Bose–Hubbard model on the square lattice at filling 1

Each site of the infinite square lattice holds any number of bosons, n = b†b. A site has 4 neighbours.
H = −Σ_⟨ij⟩ K_ij + Σ u_i, with K_ij = b_i†b_j + h.c. and u = (3/2)n(n − 1).
Bound e, the lowest energy per site at mean density ⟨n⟩ = 1.

Bounds and percentage ranges are rounded outwards (lower ends down, upper ends up). Gaps and other percentages come from the printed numbers.

Anderson's bound writes H as a sum of overlapping cluster Hamiltonians h, each at least its lowest level. A chemical potential handles the density: replacing u by v = u + 1.3n shifts e by 1.3. Each h conserves N = Σ n, so small N can be diagonalized (levels at or near the minimum are rounded down, to certified floors). For the tail of large N, h is bounded by a sum of one-site floors, since ±K_ij ≤ n_i + n_j.
A bond has h = −K₁₂ + ¼(v₁ + v₂). On |1, 1⟩, |2, 0⟩ (symmetrized) it is [0.65, −2; −2, 1.4]. For N = 0…4 the lowest levels are 0, −0.675, −1.0099, −0.987, −0.602. For whole n the floor is 0.375n² − 1.05n ≥ 0.7n − 2 on each end, so h ≥ 0.7N − 4, which is at least −0.5 from N = 5 on. So e ≥ −1.3 + 2 × (−1.0099) ≥ −3.320.

For the star of bonds around a site, let h be 0.59u + 0.75n at the centre, plus the mean of 0.41u + 1.15n − 2K over its 4 neighbours. For N = 0…10 the lowest levels are 0, −0.508, −0.82, −1.01, −1.1004, −1.1012, −1.017, −0.851, −0.604, −0.279, 0.125. For whole n the floor is 0.885n² − 2.135n ≥ 0.41n − 1.66 on the centre and 0.15375n² − 0.36625n ≥ 0.41n − 0.945 on each of 4 tips, so h ≥ 0.41N − 5.44, which is at least −0.93 from N = 11 on. The stars add up to H with u replaced by u + 1.9n, so e ≥ −1.9 − 1.1012 ≥ −3.002.

Trial states bound e from above. The best Gutzwiller product of one-site states that was found has probabilities P(0), P(1), … ≈ 0.282, 0.476, 0.205, 0.034, 0.003, <0.001, … with |⟨b⟩| = 0.97. From its unrounded amplitudes, on-site energy 0.976 and hopping −3.793 give e ≤ −2.817. Products of clusters of 2 sites, holding 1/4 of the bonds, give −2.825. Those of 4 sites, holding 1/2 of the bonds, give −2.836.

In the table, a cluster's bonds first have equal weights within a class, each with its share of its ends. Then each u, n and bond gets its own weight. The chemical potential is optimized for every entry. Sectors up to the listed N are certified one by one, on symmetric states, which hold the lowest level by Perron–Frobenius. A double star is a bond and every bond that touches it. Gaps from the reweighted bounds to −2.836 are relative to T = 3.79, the size of the hopping energy in the cluster product.
clusters | sites | N ≤ | states in the largest sector | e ≥ (equal) | e ≥ (reweighted) | gap | seconds
bonds | 2 | 24 | 13 | −3.320 | −3.320 | 13% | 0.09
4-rings | 4 | 10 | 47 | −3.062 | −3.062 | 6.0% | 0.06
stars | 5 | 13 | 194 | −3.005 | −3.002 | 4.4% | 0.3
two 4-rings on one bond | 6 | 15 | 3936 | −2.992 | −2.983 | 3.9% | 1
double stars | 8 | 19 | 20449 | −2.958 | −2.945 | 2.9% | 6

Once averaged over the lattice's symmetries, a state has the same ⟨n⟩, ⟨u⟩ and ⟨K⟩ throughout each class, and reweighting exploits that. The optimum of the equally weighted double stars has these uncertified averages:
part | averages | its best share of the class's u or K
α: 2 sites of degree 4 | ⟨n⟩ = 1.00, ⟨u⟩ = 0.897 | 0.70
β: 6 sites of degree 1 | ⟨n⟩ = 1.00, ⟨u⟩ = 0.831 | 0.30
1 bond α–α | ⟨K⟩ = 1.85 | 0.30
6 bonds α–β | ⟨K⟩ = 1.92 | 0.70
After reweighting, ⟨u⟩ = 0.881 on sites and ⟨K⟩ = 1.91 on bonds. Leaving the weights of n, of u or of the bonds unoptimized gives −2.945, −2.952 or −2.956. With all weights free, also making equivalent sites agree on every P(n) up to n = 4 adds nothing visible. At the reweighted optimum (−2.945) the 8-site cluster has N = 8, and P(n) ≈ 0.263, 0.503, 0.206, 0.027, 0.001, <0.001, … on a site of degree 4, against 0.278, 0.482, 0.205, 0.033, 0.002, <0.001, … in the cluster product. Thus −2.945 ≤ e ≤ −2.836, and the Gutzwiller bound is too high by 0.50% to 3.4% of T.

With the hopping scaled by s, using reweighted two 4-rings on one bond:
s | e ≥ | Gutzwiller e ≤ | its largest |⟨b⟩|
1/4 | −0.310 | −0.201 | 0.80
1/2 | −1.117 | −0.983 | 0.93
3/4 | −2.033 | −1.880 | 0.96
5/4 | −3.948 | −3.773 | 0.98
3/2 | −4.923 | −4.740 | 0.99
2 | −6.889 | −6.695 | 0.99
As e is concave in s, the true hopping energy at s = 1 is at least (−6.889 + 2.836)/1 = −4.053 and at most (−2.836 + 1.117)/0.5 = −3.438.